Eleven neutrons in the 0i13/2 shell with a quadrupole force: bounds on the lowest I = 9/2 level

Eleven neutrons occupy one j = 13/2 orbit, a finite basis of 14 states. In MeV,
H = −n₀ − 0.82 n₂ − 0.44 n₄ + 0.02 n₆ + 0.41 n₈ + 0.48 n₁₀ − 0.05 n₁₂,
where n_J counts the pairs of angular momentum J = 0, 2, …, 12. The pair energies are those of a pure quadrupole–quadrupole attraction, rounded. Bound E, the lowest of the two levels with total spin I = 9/2.

Bounds are rounded outwards (lower ones down, upper ones up), and the certificate's collected terms down. Gaps and percentages come from the printed numbers.

⟨H⟩ depends only on the mean n_J ≥ 0, so minimizing it under any conditions that every state obeys bounds E from below. There are 11·10/2 = 55 pairs, so E ≥ 55·(−1) = −55. Written as a sum over pairs, I² fixes X = 6 n₂ + 20 n₄ + 42 n₆ + 72 n₈ + 110 n₁₀ + 156 n₁₂ at I(I + 1) + 11·9·j(j + 1) = 99/4 + 19305/4 = 4851. These sum rules give −25.46, at n₀ ≈ 23.90 and n₁₂ ≈ 31.10.

The square of the rank-k multipole operator (k = 2, …, 13) can't be negative. Recoupled into pairs, it is G_k = 11 + 2 Σ R_k(J) n_J ≥ 0, with R_k(J) = −14{13/2 13/2 J; 13/2 13/2 k} (a 6j symbol). The three holes form pairs too. In a channel of w = 2J + 1 states, reordering the operators counts h_J = n_J + w(1 − 2·11/14) ≥ 0 of them, so n₀ ≥ 4/7, n₂ ≥ 20/7, n₄ ≥ 36/7, n₆ ≥ 52/7, n₈ ≥ 68/7, n₁₀ ≥ 12 and n₁₂ ≥ 100/7. With v particles unpaired (the seniority), the quasi-spin Casimir gives n₀ = (11 − v)(5 − v)/28. Only v = 3 occurs here, so n₀ = 4/7.

Of these 20 inequalities the minimum violates twelve. Each step imposes the violated one that raises the bound most. Only the closest runners-up are named, and bounds come from the unrounded minima.
1. G₃ = 11 − (48620 n₀ + 31603 n₂ + 2105 n₄ − 19994 n₆ − 16654 n₈ + 10725 n₁₀ + 17303 n₁₂)/24310 is −58.9 there. Imposing G₃ ≥ 0 gives E ≥ −9.12, at n₄ ≈ 18.29, n₆ ≈ 10.89 and n₁₂ ≈ 25.82. In its place, G₁₃ (which was −37) would give −11.07, n₁₀ ≥ 12 would give −15.74 and n₈ ≥ 68/7 would give −16.03.
2. Imposing n₁₀ ≥ 12 gives E ≥ −1.46, at n₄ ≈ 14.82, n₆ ≈ 10.19, n₁₀ = 12 and n₁₂ ≈ 17.99. In its place, G₄ (which was −33) would give −3.08, n₈ ≥ 68/7 would give −6.17 and G₁₂ (which was −12) would give −8.21.
3. Imposing n₈ ≥ 68/7 gives E ≥ 1.49, at n₄ ≈ 16.96, n₆ ≈ 0.473, n₈ = 68/7, n₁₀ = 12 and n₁₂ ≈ 15.85. In its place, G₄ (which was −16) would give 0.87.
4. Imposing n₆ ≥ 52/7 gives E ≥ 2.38, at n₂ ≈ 5.50, n₄ ≈ 5.07, n₆ = 52/7, n₈ = 68/7, n₁₀ = 12 and n₁₂ ≈ 15.29. In its place, G₆ (which was −12) would give 2.12.
5. Imposing n₀ ≥ 4/7 gives E ≥ 2.40, at n₀ = 4/7, n₂ ≈ 4.602, n₄ ≈ 5.402, n₆ = 52/7, n₈ = 68/7, n₁₀ = 12 and n₁₂ ≈ 15.282. In its place, G₁₀ (which was −0.73) would give 2.39.
Now all 20 hold. For a certificate, subtract the conditions with rounded multipliers, collect terms, and give all 55 pairs the lowest coefficient:
H ≥ H − 0.266 G₃ − 0.6462 h₁₀ − 0.4321 h₈ − 0.1282 h₆ − 0.03072 h₀ − 0.00409 (X − 4851)
≥ 29.8364 − 0.4988 n₀ − 0.4988 n₂ − 0.4988 n₄ − 0.4988 n₆ − 0.4989 n₈ − 0.4988 n₁₀ − 0.4988 n₁₂
≥ 29.8364 − 55·0.4989 ≥ 2.39. The unrounded certificate, which isn't printed, proves the stronger 2.40.
Leaving out one group at a time, the linear program falls to 0.89 without the hole pairs and to 2.32 without the odd-rank G_k, and can spare seniority or the even-rank G_k.

Trial states in this sector bound E from above. The best I = 9/2 vector in 18 determinants (30 ms), with n_J ≈ 0.57, 3.75, 5.17, 8.14, 10.10, 12.97, 14.29, gives E ≤ 3.90. (A state of greatest G₂ does as well, to two decimals.) The best vector's excess of 1.51 MeV over 2.39 comes from the certificate's terms (multiplier times value in the unrounded state), led by 0.6462·0.974 for h₁₀ (42%), 0.266·2.25 for G₃ (40%), 0.4321·0.388 for h₈ (11%) and 0.1282·0.714 for h₆ (6%). The other 1% is rounding and smaller terms.

For O of the form a†a†a† (T1) or a†a†a (T2), the three-body terms of O†O + OO† ≥ 0 cancel, which leaves 34 matrix conditions on the n_J, of size ≤ 7. Step 5 violates eight, above all T2 at rank 19/2. That one implies −122 n₀ − 110 n₂ + 19 n₄ + 68 n₆ + 40 n₈ − n₁₀ − 27 n₁₂ ≥ 0, where step 5 has −4.2, and this cut alone gives 2.41. With all 34, a minimum (uncertified) has n_J ≈ 0.57, 4.23, 5.81, 7.43, 9.71, 12.00, 15.24.
conditions | E ≥ | gap | time
sum rules | −25.46 | 1984% | <1 ms
linear program | 2.40 | 101% | 3 ms
+ T1 | 2.40 | 101% | 20 ms
+ T2 | 2.53 | 93% | 60 ms
Gaps to the upper bound are shares of the 1.48 MeV spread of the pair energies. So 2.53 ≤ E ≤ 3.90 MeV, with the lower bound from the T2 row, whose own certificate isn't printed.

Adding ⟨H⟩ ≤ 3.9 and extremizing each n_J encloses its mean in the true lowest state.
J | linear program | + T1, T2
0 | 0.57 to 0.58 | 0.57 to 0.58
2 | 2.85 to 4.74 | 2.85 to 4.44
4 | 5.14 to 7.33 | 5.14 to 7.09
6 | 7.42 to 9.84 | 7.42 to 9.79
8 | 9.71 to 11.49 | 9.71 to 11.44
10 | 12.00 to 13.48 | 12.00 to 13.44
12 | 14.28 to 15.29 | 14.28 to 15.25